The mixture A₂B in a three-dimensional trap, with Gaussian forces

Two bosons A of mass 1 and one particle B of mass 3 move in ℝ³, each with p²/2m + ½mx² (ħ = ω = 1). A pair at distance r has V = −exp(−r²/2.25) for AA and V = 4 exp(−r²/2.25) for AB. E is the ground-state energy.

Bounds, including those on the pairs' levels, are rounded outwards (lower ones down, upper ones up). The gap and percentages come from the printed numbers.

The total mass is 2 + 3 = 5. Post's identity makes H − 3/2 a sum of pair terms ½wp² + ½kr² + V, with k = mm′/5 and w = (m + m′)²/(5mm′). Bazley's projection certifies their levels.
pair | number | k | w | √(wk) | first order | level ≥
AA | 1 | 1/5 | 4/5 | 0.4000 | 0.6000 − 0.3852 | 0.1475
AB | 2 | 3/5 | 16/15 | 0.8000 | 1.2000 + 1.9902 | 2.5910
So E ≥ 1.5 + 0.1475 + 2 × 2.5910 = 6.8295.

The internal kinetic energy of A₂ can be reshared, since any normalized mix of pᵢ − P/N, pⱼ − P′/N′ and two species' relative momentum is conjugate to r, with P and P′ their total momenta. A share s from N bosons of total mass M gives like pairs w = 4s/M, and n unlike pairs √w = Σ√(s(N − 1)²/Mn) + √((M + M′)²/5MM′n). A gives 0.79 (was 2/5) to AA and 0.21 (was 3/5) to AB (0.21 s to optimize).
pair | w, rounded down | √(wk) | first order | level ≥
AA | 0.79 × 2 ≥ 1.5800 | 0.5621 | 0.8432 − 0.2965 | 0.5009
AB | [√(0.21 × 1/4) + √(5/12)]² ≥ 0.76497 | 0.67748 | 1.0162 + 2.1733 | 2.4824
Now E ≥ 1.5 + 0.5009 + 2 × 2.4824 = 6.9657.

From above take exp(−½Σar²), with a = 0.33 for AA and 0.24 for AB. A pair has ⟨r²⟩ = (3/2)R and ⟨exp(−r²/2.25)⟩ = (1 + R/2.25)^(−3/2), where R is its resistance in a network of conductances a. Modes within A have stiffness 2 × 0.33 + 1 × 0.24 = 0.9. Energies are rounded up.
pair | R | (3/4)a(1/m + 1/m′) | (3/4)kR | ⟨V⟩ | all such pairs
AA | 2/0.9 ≈ 2.2222 | 0.4950 | 0.3334 | −0.3568 | 0.4716
AB | (1/2)/0.9 + 1/0.4800 = 95/36 | 0.2400 | 1.1875 | 1.2489 | 5.3528
With the centre of mass, E ≤ 7.3244.

So 6.9657 ≤ E ≤ 7.3244. The gap 0.3587 is 13% of the trial state's Σ|⟨V⟩| = 2.85, and resharing closed 28% of Post's. Gaussians of the unrounded widths overshoot the reshared levels by totals of 0.0090 for AA and 0.3428 for AB, leaving 0.0069 for the trial state's extra kinetic energy and rounding. Repulsion wins, as E is above the free 4.5.

Changing only AB gives:
V for AB | A's share to AB | Post | reshared | upper
−4 exp(−r²/2.25) | 0.69 | −0.788 | −0.771 | −0.751
2 exp(−r²/2.25) | 0.24 | 5.732 | 5.850 | 5.918
8 exp(−r²/2.25) | 0.27 | 8.038 | 8.144 | 9.388